Raising a lower bound with dressed operators: the π and unpaired electrons of triplet biacetyl with its C4–C5 bond stretched to 3.00 Å

Triplet biacetyl (C₄H₆O₂, SMILES CC(=O)C(C)=O, with its heavy atoms numbered from the left), with its C4–C5 bond stretched from 1.51 to 3.00 Å. Bond lengths in Å: C2–O3 1.24; C2–C4 1.45; C4–O6 1.23. We keep 6 electrons in 5 delocalized ROHF/6-31G orbitals of the triplet, named by their main parts, and freeze the other 40. Filled in the mean field: 1 = p(C2) + p(C4) + p(O6), 2 = p(C2) + p(O3) − p(O6). Half filled: 3 = sp(C5), 4 = p(C2) − p(O3) + p(C4) − p(O6). Empty: 5 = p(C2) − p(O3) − p(C4).

Let a_p and b_p remove an up and a down electron from orbital p, and E_pq = a_p†a_q + b_p†b_q. Then H = Σ h_pq E_pq + ½ Σ (pq|rs) (E_pq E_rs − δ_qr E_ps) is defined by these rounded integrals, with h_pq = h_qp and (pq|rs) = (qp|rs) = (rs|pq). Any others are set to zero. That can drop small repulsion integrals. With that and the rounding, this H is only a model of the active space. Energies are in millihartree.
h11 = −2136, h22 = −1919, h33 = −1256, h44 = −1785, h55 = −1541, h12 = 65, h14 = −1, h15 = 4, h24 = −42, h25 = 3, h45 = 34
(11|11) = 511, (11|22) = 287, (11|33) = 168, (11|44) = 405, (11|55) = 307, (22|22) = 477, (22|33) = 152, (22|44) = 318, (22|55) = 425, (33|33) = 559, (33|44) = 180, (33|55) = 162, (44|44) = 412, (44|55) = 360, (55|55) = 482
(12|12) = 97, (14|14) = 104, (15|15) = 38, (24|24) = 69, (25|25) = 105, (45|45) = 96
(11|12) = −115, (11|14) = −65, (11|15) = 20, (11|24) = 70, (11|25) = 3, (11|45) = −83, (22|12) = 78, (22|14) = −18, (22|15) = −4, (22|24) = −69, (22|25) = −52, (22|45) = 87, (33|12) = −4, (33|14) = 15, (33|15) = −10, (33|45) = −18, (44|12) = −32, (44|14) = 25, (44|15) = −19, (44|24) = 18, (44|25) = 5, (44|45) = −59, (55|12) = 66, (55|14) = 44, (55|15) = 7, (55|24) = −20, (55|25) = 39, (55|45) = 52
(12|14) = 48, (12|15) = −15, (12|24) = −61, (12|25) = −6, (12|45) = 73, (14|15) = −33, (14|24) = −16, (14|25) = 43, (14|45) = −13, (15|24) = 32, (15|25) = 31, (15|45) = 16, (24|25) = 56, (24|45) = −44, (25|45) = −16

E₀ is the lowest energy of this finite-basis H for 6 electrons with total spin 1. ⟨H⟩ is linear in the moments γ_pq = ⟨E_pq⟩ and Γ(pq|rs) = ⟨E_pq E_rs⟩ − δ_qr γ_ps, the spin-free one- and two-electron reduced density matrices (RDMs). As H is real, we can take the state to be real, with γ_pq = γ_qp and Γ(pq|rs) = Γ(rs|pq) = Γ(qp|sr). Minimizing ⟨H⟩ over all values of the moments that meet a chosen set of necessary conditions is a semidefinite program, and gives a lower bound (the variational 2-RDM method, or bootstrap).

Our operators are the excitations E_pq, the triplet excitations M_pq = √6 b_p†a_q, the singlet pairs S_pq = b_q a_p + b_p a_q, the triplet pairs T_pq = √6 a_q a_p, the hole pairs S† and T†, and c_p = √2 a_p and c†. The square roots only clear fractions. Averaging a state over all directions of its spin leaves γ and Γ unchanged, so we always do so, for trial states too. Then γ and Γ determine the averages of our operators' products. Normal ordering gives
⟨S_pq†S_rs⟩ = Γ(pr|qs) + Γ(ps|qr)
For holes, add 2δ_pq w_rs + 2δ_rs w_pq − δ_ps w_rq − δ_rq w_ps to each Γ(pq|rs), where w = δ − γ.

The N-representability conditions that we impose are:
- Sum rules, two for the number of electrons and one for the total spin: Σ γ_pp = 6, Σ_r Γ(pq|rr) = 5γ_pq and Σ Γ(pq|qp) = −10.
- Box bounds: 0 ≤ γ_pp ≤ 2, 0 ≤ Γ(pp|qq) ≤ 4, and any other γ is within ±1 and Γ within ±2.
- ⟨A†A⟩ ≥ 0 for each single operator A above.
- The square O†O has ⟨O†O⟩ ≥ 0 for every real combination O of the operators in a chosen basis, so that their moment matrix ⟨A†B⟩ is positive semidefinite. It has a block for each type of operator, and the constant 1 counts as type E. Complete blocks give the P (S, T), Q (S†, T†) and G (E, M) conditions.

This H is small enough to diagonalize, so we do that first. To make a trial state, we take the main kets of the exact lowest state, and optimize and round their amplitudes. This trial state, which we don't normalize, gives an upper bound. In its kets, pq creates the singlet pair a_p†b_q† + a_q†b_p†, pp creates a_p†b_p†, and a lone p creates a_p†.
ψ = 100|11 22 3 4⟩ − 12|11 55 3 4⟩ + 10|11 45 2 3⟩ + 9|11 44 2 3⟩ + 8|11 44 3 5⟩ − 4|12 44 3 5⟩ + 4|12 55 3 4⟩ − 3|11 25 3 4⟩ + 3|22 44 1 3⟩ + 3|22 45 1 3⟩ − 3|22 55 3 4⟩ − 2|22 44 3 5⟩ − 2|22 55 1 3⟩
Its energy is U ≈ −7147.627, and its correlation energy, counted from its first ket, is 32. The orbitals hold 1.99, 1.93, 1.00, 1.02 and 0.06 electrons. By the gap we mean U minus the lower bound, and by a gain or loss a rise or fall of the lower bound. We also solve with complete blocks beforehand, and use that bound and E₀ to judge our progress and decide when to stop.

We start with these operators in the basis:
Complete blocks: E, M, T, T†
The bound is then −7182.4.

The solver's cost grows with the size of the moment matrix, so here we add dressed operators: fixed combinations of up to 7 terms, each of which takes only one row. To find candidates, we take the matrix that each block would have if it were complete, as 1 − θ times its value at the minimizer plus θ times its value in ψ. We search it for small submatrices with a negative eigenvalue, and round the lowest eigenvectors of the most promising. There are three ways to use each: imposing only its own square, adding it to the basis as one operator, so that it can mix with the others in its block, and adding each of its terms separately. Each way includes the one before. At each step we try each candidate as one operator, and keep the one that gains most. Afterwards we compare the three ways for the winner and a random sample of the others. Choices are made before rounding, and ties or very near ties are broken arbitrarily. Gains, losses and computed bounds follow from the rounded gaps, so a very small gain or loss shows as zero. Moments, matrix entries, weights and other diagnostics are each rounded from unrounded values, so they can disagree in the last digits, or show as zero when small. Numbers are computed in floating point unless they are called proved. Proved bounds are rounded outwards, and the windows between them come from the printed numbers, as do percentages. By the minimizer we mean the optimal moments, taken near their analytic centre if they aren't unique.

The dual solution is a certificate: it writes ⟨H⟩ as the bound plus nonnegative terms, such as weighted squares. A term's slack is its value in ψ, so the slacks add up to the gap and show where the bound, or ψ, falls short. In a tight certificate, an operator's square can therefore have a large weight only if the operator nearly annihilates ψ. A certificate's split into squares isn't unique, so squares that we quote in different places can come from different splits. If a square averages to −v at the minimizer, forcing it up to zero should raise the bound by about kv²/2, where k is its stiffness. A new operator often gains more than that, since it allows other squares too. One extra solve gives the stiffness of every square: 1/k = gᵀ(∇²Φ)⁻¹g, where g is the gradient of that average with respect to the independent moments, and Φ = −μ Σ log det is the interior-point solver's barrier, summed over the blocks and scalar inequalities, at the central path's point with μ = gap/200.

Step 1. The gap is 34.8. We try 9 candidates, and show 5.
Terms with most slack, taking at most one from each block: the square of E45 − 0.91 E11 − 0.89 E24 + 0.84 + … with weight 85 has 10; the square of M45 − 0.67 M24 + 0.45 M14 − 0.24 M54 + … with weight 20 has 5.
The minimizer has Γ(45|45) = −0.21 (0.00 in ψ; coefficient 96 in ⟨H⟩, counting every term with this moment), Γ(11|11) = 1.89, Γ(12|12) = 0.00, Γ(14|14) = −0.18, Γ(15|15) = −0.18, Γ(22|22) = 1.83, Γ(24|24) = −0.19, Γ(25|25) = −0.31, Γ(44|44) = 0.15 and Γ(55|55) = 0.10. For O = S55 + 0.8 S44 + 0.2 S11 + 0.2 S22,
⟨O†O⟩ = 2Γ(55|55) + 1.28Γ(44|44) + 0.08Γ(11|11) + 0.08Γ(22|22) + 3.2Γ(45|45) + 0.8Γ(15|15) + 0.8Γ(25|25) + 0.64Γ(14|14) + 0.64Γ(24|24) + 0.16Γ(12|12) = 0.69 (diagonal) − 1.30 (cross terms) = −0.61, against 0.20 in ψ.
θ | O | ⟨O†O⟩ | in ψ | k | kv²/2 | gain from its square | as one operator | as separate terms
0 | S55 + 0.8 S44 + 0.2 S11 + 0.2 S22 | −0.61 | 0.20 | 17 | 3.2 | 3.7 | 3.7 | 4.5
0 | S55 + 0.8 S44 + 0.2 S22 | −0.51 | 0.084 | 22 | 2.9 | 3.4 | 3.4 | 3.7
0.7 | S55 + 0.8 S44 + 0.2 S22 + 0.1 S11 − 0.1 S24 | −0.61 | 0.078 | 20 | 3.7 | 4.3 | 4.3 | 4.6
0.7 | S55 + 0.7 S44 + 0.2 S22 | −0.46 | 0.074 | 28 | 3.0 | 3.5 | 3.5 | 3.7
0 | S44† + 0.9 S22† + 0.8 S11† + 0.3 S55† | −1.5 | 0.12 | 4.4 | 5.0 | 4.6 | 4.6 | 5.0
We keep S44† + 0.9 S22† + 0.8 S11† + 0.3 S55†. Since S11† puts an electron into the nearly full orbital 1, it nearly annihilates ψ, and its square averages to only 0.0049 there.

Step 2. The gap is 30.2. We try 11 candidates, and show 6.
The minimizer has Γ(45|45) = −0.20 (0.00 in ψ; coefficient 96 in ⟨H⟩), Γ(22|22) = 1.88, Γ(24|24) = −0.01, Γ(25|25) = −0.25, Γ(44|44) = 0.15 and Γ(55|55) = 0.11. For O = S55 + 0.8 S44 + 0.1 S22,
⟨O†O⟩ = 2Γ(55|55) + 1.28Γ(44|44) + 0.02Γ(22|22) + 3.2Γ(45|45) + 0.4Γ(25|25) + 0.32Γ(24|24) = 0.22 + 0.19 + 0.04 − 0.64 − 0.10 + 0.00 = −0.29, against 0.061 in ψ.
θ | O | ⟨O†O⟩ | in ψ | k | kv²/2 | gain from its square | as one operator | as separate terms
0 | S55 + 0.9 S44 | −0.25 | 0.13 | 24 | 0.8 | 0.9 | 0.9 | 1.0
0 | S55 + 0.8 S44 + 0.1 S22 | −0.29 | 0.061 | 34 | 1.4 | 1.6 | 1.6 | 1.9
0 | S11† − 0.9 S12† − 0.5 S22† + 0.5 S24† + 0.5 S44† − 0.4 S45† | −0.48 | 0.036 | 30 | 3.5 | 4.1 | 5.6 | 12.4
0 | S11† − S12† + 0.7 S44† | −0.23 | 0.015 | 30 | 0.8 | 0.9 | 1.0 | 1.4
0.7 | S11† − 0.8 S12† + 0.5 S24† + 0.5 S44† − 0.3 S22† − 0.3 S45† | −0.40 | 0.013 | 44 | 3.5 | 4.0 | 5.3 | 12.4
0.7 | S11† − S12† + 0.6 S44† − 0.2 S45† | −0.32 | 0.008 | 46 | 2.4 | 2.6 | 3.1 | 7.8
We keep S11† − 0.9 S12† − 0.5 S22† + 0.5 S24† + 0.5 S44† − 0.4 S45†. Since S24† puts an electron into the nearly full orbital 2, it nearly annihilates ψ, and its square averages to only 0.031 there.

Step 3. The gap is 24.61. We try 11 candidates, and show 6.
Terms with most slack: the square of E45 + 0.66 E12 + 0.58 E21 − 0.58 E11 + … with weight 106 has 10; the square of M45 − 0.86 M22 − 0.67 M21 − 0.65 M24 + … with weight 7.9 has 2.8.
The minimizer has Γ(12|12) = −0.024 (0.004 in ψ; coefficient 97 in ⟨H⟩) and Γ(11|11) = 1.94 (1.98 in ψ). For A = S11†, B = S22†, C = S44† and D = S55†,
⟨A†A⟩ = 4 − 4γ11 + 2Γ(11|11) = 0.022
⟨A†B⟩ = 2Γ(12|12) = −0.049, ⟨B†B⟩ = 4 − 4γ22 + 2Γ(22|22) = 0.12
⟨A†C⟩ = 2Γ(14|14) = −0.02, ⟨B†C⟩ = 2Γ(24|24) = −0.01, ⟨C†C⟩ = 4 − 4γ44 + 2Γ(44|44) = 0.31
⟨A†D⟩ = 2Γ(15|15) = −0.22, ⟨B†D⟩ = 2Γ(25|25) = −0.50, ⟨C†D⟩ = 2Γ(45|45) = −0.40, ⟨D†D⟩ = 4 − 4γ55 + 2Γ(55|55) = 3.67
So O = A + 0.8B + 0.3C + 0.2D has ⟨O†O⟩ = −0.12, against 0.029 in ψ.
θ | O | ⟨O†O⟩ | in ψ | k | kv²/2 | gain from its square | as one operator | as separate terms
0 | S55 + 0.8 S44 + 0.1 S22 | −0.33 | 0.061 | 29 | 1.6 | 1.97 | 1.97 | 2.22
0.7 | S44 − 0.8 S45 + 0.8 S55 | −0.37 | 0.036 | 28 | 1.9 | 2.35 | 2.35 | 2.47
0 | S11† + 0.9 S22† − 0.6 S12† − 0.5 S14† + 0.5 S44† + 0.2 S55† | −0.25 | 0.039 | 120 | 3.8 | 5.36 | 6.32 | 8.16
0.7 | S11† − 0.6 S14† + 0.5 S22† + 0.1 S55† | −0.11 | 0.006 | 180 | 1.1 | 1.96 | 4.27 | 5.46
0 | S11† + S22† − 0.7 S12† + 0.5 S44† + 0.2 S55† | −0.23 | 0.028 | 110 | 2.9 | 4.34 | 4.64 | 6.23
0 | S11† + 0.8 S22† + 0.3 S44† + 0.2 S55† | −0.12 | 0.029 | 250 | 1.8 | 3.25 | 3.65 | 4.56
We keep S11† + 0.9 S22† − 0.6 S12† − 0.5 S14† + 0.5 S44† + 0.2 S55†. The operator S12† − 0.4 S22† puts an electron into the combination of orbitals φ1 − 0.4φ2 (where φ_p is orbital p), which already holds 2.00 electrons. So its square averages to only 0.00049 in ψ, against 0.012 for S12† alone.

Step 4. The gap is 18.29. We try 11 candidates, and show 4.
Slack in each block or other part of the certificate, leaving out any that rounds to zero: single operators 0.4, E 9.8, M 6.1, S† 1.7, T† 0.3.
Terms with most slack: the square of E45 + 0.58 E12 − 0.57 E24 + 0.51 E22 + … with weight 110 has 6.3; the square of M45 − 0.64 M22 − 0.38 M24 + 0.38 M15 + … with weight 16 has 4.1.
θ | O | ⟨O†O⟩ | in ψ | k | kv²/2 | gain from its square | as one operator | as separate terms
0.7 | S44 − 0.8 S45 + 0.8 S55 | −0.35 | 0.036 | 32 | 2.0 | 2.21 | 2.21 | 2.24
0.7 | S55 + 0.8 S44 − 0.2 S24 + 0.1 S12 + 0.1 S22 | −0.35 | 0.029 | 37 | 2.3 | 2.60 | 2.60 | 2.72
0 | S11† + 0.7 S12† + 0.7 S44† − 0.5 S24† + 0.1 S45† + 0.1 S55† | −0.13 | 0.011 | 31 | 0.26 | 0.33 | 1.36 | 2.96
0.7 | S11† + 0.5 S44† + 0.4 S12† − 0.3 S14† + 0.06 S55† | −0.077 | 0.0016 | 97 | 0.29 | 0.34 | 1.37 | 1.84
We keep S55 + 0.8 S44 − 0.2 S24 + 0.1 S12 + 0.1 S22. To see why S55 and S22 go together, note that S55|11 55 3 4⟩ = S22|11 22 3 4⟩. These kets have amplitudes −12 and 100 in ψ, so they cancel in S55 + 0.12 S22. Its square averages to 0.017 in ψ, against 0.072 for S55 alone.

Step 5. The gap is 15.69. We try 11 candidates, and show 6.
The minimizer has Γ(45|45) = −0.08 (0.00 in ψ; coefficient 96 in ⟨H⟩) and Γ(44|45) = 0.08 (0.03 in ψ; coefficient −118 in ⟨H⟩). For A = S44, B = S45, C = S55 and D = S25,
⟨A†A⟩ = 2Γ(44|44) = 0.275
⟨A†B⟩ = 2Γ(44|45) = 0.161, ⟨B†B⟩ = Γ(44|55) + Γ(45|54) = 0.118
⟨A†C⟩ = 2Γ(45|45) = −0.166, ⟨B†C⟩ = 2Γ(45|55) = −0.032, ⟨C†C⟩ = 2Γ(55|55) = 0.182
⟨A†D⟩ = 2Γ(24|54) = −0.021, ⟨B†D⟩ = Γ(24|55) + Γ(25|54) = −0.005, ⟨C†D⟩ = 2Γ(25|55) = −0.027, ⟨D†D⟩ = Γ(22|55) + Γ(25|52) = 0.03
So O = A − B + 0.8C + 0.7D has ⟨O†O⟩ = −0.065, against 0.025 in ψ.
θ | O | ⟨O†O⟩ | in ψ | k | kv²/2 | gain from its square | as one operator | as separate terms
0 | S44 − S45 + 0.8 S55 + 0.7 S25 | −0.065 | 0.025 | 56 | 0.12 | 0.15 | 0.29 | 0.54
0.7 | S45 − 0.9 S44 − 0.9 S55 − 0.5 S25 − 0.1 S14 − 0.05 S11 − 0.05 S22 | −0.10 | 0.014 | 87 | 0.44 | 0.58 | 0.75 | 1.23
0.7 | S45 − 0.9 S44 − 0.6 S55 − 0.5 S25 − 0.04 S11 | −0.060 | 0.012 | 85 | 0.15 | 0.20 | 0.37 | 0.79
0 | S24† + 0.8 S25† | −0.074 | 0.0072 | 700 | 1.9 | 1.42 | 1.84 | 3.60
0.7 | S24† + 0.8 S25† − 0.5 S22† − 0.4 S11† − 0.1 S45† − 0.05 S55† | −0.14 | 0.003 | 180 | 1.8 | 1.99 | 4.34 | 8.06
0 | S24† − 0.2 S22† − 0.2 S45† | −0.044 | 0.011 | 1900 | 1.8 | 1.07 | 2.20 | 2.84
We keep S24† + 0.8 S25† − 0.5 S22† − 0.4 S11† − 0.1 S45† − 0.05 S55†. Note that S22†|11 55 3 4⟩ = S55†|11 22 3 4⟩. These kets have amplitudes −12 and 100 in ψ, so they cancel in S22† + 0.12 S55†. Its square averages to 0.025 in ψ, against 0.079 for S22† alone.

Step 6. The gap is 11.35. We try 9 candidates, and show 6.
Terms with most slack: the square of M55 − 0.56 M22 − 0.46 M12 − 0.32 M11 + … with weight 23 has 2.2; the square of E45 − 0.62 E44 + 0.6 E12 + 1.2 + … with weight 81 has 2.2.
The minimizer has Γ(14|14) = −0.04 (0.00 in ψ; coefficient 104 in ⟨H⟩) and Γ(11|11) = 1.952 (1.980 in ψ). For A = S11†, B = S44†, C = S12† and D = S55†,
⟨A†A⟩ = 4 − 4γ11 + 2Γ(11|11) = 0.023
⟨A†B⟩ = 2Γ(14|14) = −0.080, ⟨B†B⟩ = 4 − 4γ44 + 2Γ(44|44) = 0.09
⟨A†C⟩ = −2γ12 + 2Γ(11|12) = −0.005, ⟨B†C⟩ = 2Γ(14|24) = −0.034, ⟨C†C⟩ = 2 − γ11 − γ22 + Γ(11|22) + Γ(12|21) = 0.03
⟨A†D⟩ = 2Γ(15|15) = −0.13, ⟨B†D⟩ = 2Γ(45|45) = −0.11, ⟨C†D⟩ = 2Γ(15|25) = −0.18, ⟨D†D⟩ = 4 − 4γ55 + 2Γ(55|55) = 3.79
So O = A + 0.8B + 0.5C + 0.1D has ⟨O†O⟩ = −0.10, against 0.010 in ψ.
θ | O | ⟨O†O⟩ | in ψ | k | kv²/2 | gain from its square | as one operator | as separate terms
0 | S55 + 0.9 S44 + 0.2 S15 + 0.1 S12 + 0.1 S22 − 0.1 S24 + 0.05 S11 | −0.025 | 0.039 | 580 | 0.18 | 0.21 | 0.29 | 0.42
0 | S55 + 0.9 S44 + 0.13 S22 + 0.1 S12 − 0.1 S24 + 0.05 S11 | −0.024 | 0.033 | 670 | 0.19 | 0.22 | 0.30 | 0.35
0 | S11† + 0.8 S44† + 0.5 S12† + 0.1 S55† | −0.10 | 0.010 | 46 | 0.23 | 0.18 | 0.80 | 1.33
0.7 | S11† − 0.6 S14† + 0.6 S44† | −0.068 | 0.0032 | 130 | 0.30 | 0.24 | 0.83 | 1.23
0 | S14† + 0.8 S25† | −0.035 | 0.0048 | 1100 | 0.67 | 0.94 | 1.44 | 1.80
0 | S14† − 0.5 S24† | −0.019 | 0.0020 | 2400 | 0.43 | 0.52 | 1.52 | 2.71
We keep S14† − 0.5 S24†. The operator S24† − 2.8 S14† puts an electron into the combination of orbitals φ2 − 2.8φ1, which already holds 2.00 electrons. So its square averages to only 0.0069 in ψ, against 0.031 for S24† alone.

Step 7. The gap is 9.83. We try 8 candidates, and show 6.
The minimizer has Γ(14|14) = −0.035 (0.000 in ψ; coefficient 104 in ⟨H⟩). For A = S11†, B = S44†, C = S12† and D = S55†,
⟨A†A⟩ = 4 − 4γ11 + 2Γ(11|11) = 0.011
⟨A†B⟩ = 2Γ(14|14) = −0.069, ⟨B†B⟩ = 4 − 4γ44 + 2Γ(44|44) = 0.07
⟨A†C⟩ = −2γ12 + 2Γ(11|12) = 0.001, ⟨B†C⟩ = 2Γ(14|24) = −0.033, ⟨C†C⟩ = 2 − γ11 − γ22 + Γ(11|22) + Γ(12|21) = 0.02
⟨A†D⟩ = 2Γ(15|15) = −0.13, ⟨B†D⟩ = 2Γ(45|45) = −0.08, ⟨C†D⟩ = 2Γ(15|25) = −0.17, ⟨D†D⟩ = 4 − 4γ55 + 2Γ(55|55) = 3.81
So O = A + 0.8B + 0.5C + 0.1D has ⟨O†O⟩ = −0.093, against 0.010 in ψ.
θ | O | ⟨O†O⟩ | in ψ | k | kv²/2 | gain from its square | as one operator | as separate terms
0.7 | S45 − 0.7 S44 − 0.4 S55 − 0.1 S24 − 0.04 S14 − 0.03 S11 | −0.049 | 0.0077 | 260 | 0.31 | 0.35 | 0.44 | 0.73
0.7 | S45 − 0.9 S44 − 0.4 S55 | −0.044 | 0.0093 | 190 | 0.18 | 0.21 | 0.25 | 0.47
0 | S11† + 0.8 S44† + 0.5 S12† + 0.1 S55† | −0.093 | 0.010 | 55 | 0.24 | 0.20 | 0.77 | 2.20
0 | S11† + 0.7 S44† | −0.054 | 0.0057 | 130 | 0.19 | 0.16 | 1.01 | 1.22
0.7 | S11† + 0.8 S44† + 0.5 S12† + 0.06 S55† | −0.10 | 0.001 | 54 | 0.27 | 0.21 | 0.89 | 2.20
0 | S25† − 0.4 S22† | −0.0058 | 0.011 | 2800 | 0.05 | 0.05 | 1.11 | 1.13
We keep S25† − 0.4 S22†.

Step 8. The gap is 8.72. We try 9 candidates, and show 5.
The minimizer has Γ(14|14) = −0.039 (0.00 in ψ; coefficient 104 in ⟨H⟩), γ11 = 1.981, γ44 = 1.008, γ55 = 0.08, Γ(11|11) = 1.971, Γ(15|15) = −0.07, Γ(44|44) = 0.050, Γ(45|45) = −0.04 and Γ(55|55) = 0.07. For O = S11† + 0.7 S44† + 0.1 S55†,
⟨O†O⟩ = [4 − 4γ11 + 2Γ(11|11)] + 0.49[4 − 4γ44 + 2Γ(44|44)] + 0.01[4 − 4γ55 + 2Γ(55|55)] + 2.8Γ(14|14) + 0.4Γ(15|15) + 0.28Γ(45|45) = 0.018 + 0.033 + 0.038 − 0.109 − 0.028 − 0.011 = −0.059, against 0.021 in ψ.
θ | O | ⟨O†O⟩ | in ψ | k | kv²/2 | gain from its square | as one operator | as separate terms
0.7 | S45 − 0.9 S44 − 0.4 S55 − 0.03 S11 | −0.048 | 0.0079 | 200 | 0.23 | 0.27 | 0.29 | 0.53
0.7 | S11† + 0.8 S44† | −0.063 | 0.0059 | 110 | 0.22 | 0.19 | 0.82 | 1.00
0 | S11† + 0.7 S44† | −0.057 | 0.0057 | 140 | 0.23 | 0.21 | 0.85 | 1.00
0.7 | S11† + 0.8 S44† + 0.4 S12† + 0.05 S55† | −0.090 | 0.0010 | 67 | 0.27 | 0.24 | 0.84 | 1.09
0 | S11† + 0.7 S44† + 0.1 S55† | −0.059 | 0.021 | 170 | 0.30 | 0.24 | 0.79 | 1.09
We keep S11† + 0.7 S44†.

Step 9. The gap is 7.87. We try 10 candidates, and show 5.
Terms with most slack: the square of M55 − 0.8 M12 − 0.46 M25 − 0.36 M24 + … with weight 21 has 1.9; the square of E45 − 0.91 E44 + 0.83 E15 + 2.21 + … with weight 62 has 1.7; the square of S55 + 0.8 S44 − 0.2 S24 + 0.1 S12 + … with weight 21 has 0.6.
The minimizer has Γ(11|45) = 0.10 (0.05 in ψ; coefficient −166 in ⟨H⟩). For A = S15†, B = S14† and C = S24†,
⟨A†A⟩ = 2 − γ11 − γ55 + Γ(11|55) + Γ(15|51) = 0.002
⟨A†B⟩ = −γ45 + Γ(11|45) + Γ(14|51) = 0.003, ⟨B†B⟩ = 2 − γ11 − γ44 + Γ(11|44) + Γ(14|41) = 0.012
⟨A†C⟩ = Γ(12|54) + Γ(14|52) = −0.016, ⟨B†C⟩ = −γ12 + Γ(12|44) + Γ(14|42) = 0.024, ⟨C†C⟩ = 2 − γ22 − γ44 + Γ(22|44) + Γ(24|42) = 0.049
So O = A − 0.8B + 0.6C has ⟨O†O⟩ = −0.020, against 0.0011 in ψ.
θ | O | ⟨O†O⟩ | in ψ | k | kv²/2 | gain from its square | as one operator | as separate terms
0 | S45 − 0.9 S44 − 0.4 S55 | −0.039 | 0.0093 | 190 | 0.14 | 0.15 | 0.15 | 0.32
0 | S45 − 0.9 S44 − 0.4 S55 − 0.1 S14 − 0.05 S11 | −0.048 | 0.018 | 190 | 0.22 | 0.22 | 0.34 | 0.60
0 | S15† − 0.8 S14† + 0.6 S24† | −0.020 | 0.0011 | 950 | 0.19 | 0.35 | 0.70 | 0.90
0.7 | S15† − 0.9 S14† + 0.6 S24† | −0.022 | 0.0008 | 820 | 0.20 | 0.36 | 0.69 | 0.90
0 | S15† + 0.7 S25† + 0.6 S24† | −0.019 | 0.0042 | 1800 | 0.32 | 0.36 | 0.61 | 1.22
We keep S15† − 0.8 S14† + 0.6 S24†. The operator S14† − 0.4 S24† puts an electron into the combination of orbitals φ1 − 0.4φ2, which already holds 2.00 electrons. So its square averages to only 0.0011 in ψ, against 0.0036 for S14† alone.

Step 10. The gap is 7.17. We try 9 candidates, and show 5.
The minimizer has Γ(44|45) = 0.049 (0.028 in ψ; coefficient −118 in ⟨H⟩), Γ(45|45) = −0.042 (0.00 in ψ; coefficient 96 in ⟨H⟩), Γ(44|44) = 0.059, Γ(44|55) = 0.056, Γ(45|54) = 0.001, Γ(45|55) = −0.005 and Γ(55|55) = 0.07. For O = S45 − 0.9 S44 − 0.4 S55,
⟨O†O⟩ = [Γ(44|55) + Γ(45|54)] + 1.62Γ(44|44) + 0.32Γ(55|55) − 3.6Γ(44|45) − 1.6Γ(45|55) + 1.44Γ(45|45) = 0.057 + 0.096 + 0.022 − 0.176 + 0.008 − 0.060 = −0.053, against 0.0093 in ψ.
θ | O | ⟨O†O⟩ | in ψ | k | kv²/2 | gain from its square | as one operator | as separate terms
0 | S45 − 0.9 S44 − 0.4 S55 | −0.053 | 0.0093 | 300 | 0.42 | 0.55 | 0.55 | 0.65
0.7 | S45 − 0.7 S44 − 0.4 S55 − 0.1 S24 − 0.04 S14 − 0.02 S11 | −0.052 | 0.0073 | 430 | 0.58 | 0.85 | 0.86 | 1.19
0 | S45 − 0.7 S44 | −0.022 | 0.015 | 310 | 0.08 | 0.10 | 0.26 | 0.30
0 | S23† + 0.9 S13† − 0.1 S35† | −0.017 | 0.041 | 190 | 0.03 | 0.00 | 0.00 | 0.02
0.7 | S11† + 0.9 S14† + 0.5 S12† − 0.3 S24† + 0.2 S44† + 0.07 S55† | −0.017 | 0.0011 | 770 | 0.11 | 0.17 | 0.39 | 0.52
We keep S45 − 0.7 S44 − 0.4 S55 − 0.1 S24 − 0.04 S14 − 0.02 S11.

Step 11. The gap is 6.31. We try 8 candidates, and show 4.
θ | O | ⟨O†O⟩ | in ψ | k | kv²/2 | gain from its square | as one operator | as separate terms
0 | S13† + S23† | −0.021 | 0.044 | 140 | 0.03 | 0.01 | 0.01 | 0.01
0 | S23† + 0.9 S13† − 0.3 S34† − 0.1 S35† | −0.022 | 0.047 | 140 | 0.03 | 0.01 | 0.01 | 0.04
0.7 | S14† − 0.5 S44† + 0.3 S12† − 0.3 S24† + 0.2 S11† + 0.03 S55† | −0.019 | 0.0006 | 1000 | 0.18 | 0.20 | 0.40 | 0.44
0 | S14† − 0.8 S44† − 0.4 S24† | −0.018 | 0.0012 | 1100 | 0.18 | 0.16 | 0.41 | 0.44
We keep S14† − 0.8 S44† − 0.4 S24†.

With 11 dressed operators, the bound is −7153.53 and the gap is 5.90. We stop here, because the gap meets our target of 5.97. We did try 9 more candidates, which would have gained up to 0.32, but we leave them out. The operators' squares alone would leave a gap of 19.46, and their separate terms (18 operators) would leave 5.43.
For comparison, a greedy search with up to 11 plain operators, which also adds many operators at once and prunes them, picks these, with the gap after each: S11†, S12†, S14†, S22†, S24†, S25†, S44†, S45† and S55† → 14.33; S44 and S55 → 9.49.

Completing every block, which gives all of P, Q and G, would leave a gap of 5.08. Adding the T1 and T2 conditions as well, ⟨O†O + OO†⟩ ≥ 0 for every cubic O, would leave 0.662.

The sum-of-squares certificate for the conditions that we chose, rounded to rational numbers and verified in exact arithmetic, proves E₀ ≥ −7153.53. These are some of its main squares:
weight | operator | slack
354 | E55 + 0.89 E22 + 0.65 E44 − 3.67 + … | 0.5
88 | S12† − 0.94 S11† − 0.54 S24† − 0.4 S25† + … | 0.4
81 | M25 + 0.25 M15 + 0.22 M24 + 0.14 M44 + … | 0.7
46 | E25 − 0.4 E45 + 0.33 E14 − 0.73 + … | 0.4
41 | M15 − 0.23 M11 − 0.23 M14 − 0.13 M22 + … | 0.3
34 | E44 − 0.9 E45 + 0.51 E11 − 2.08 + … | 0.4

With the trial state, we have proved −7153.53 ≤ E₀ ≤ −7147.62, a window of 5.91, or 18% of ψ's correlation energy. Our earlier diagonalization gave E₀ ≈ −7148.27, so the lower bound is off by 5.26 and the upper by 0.65.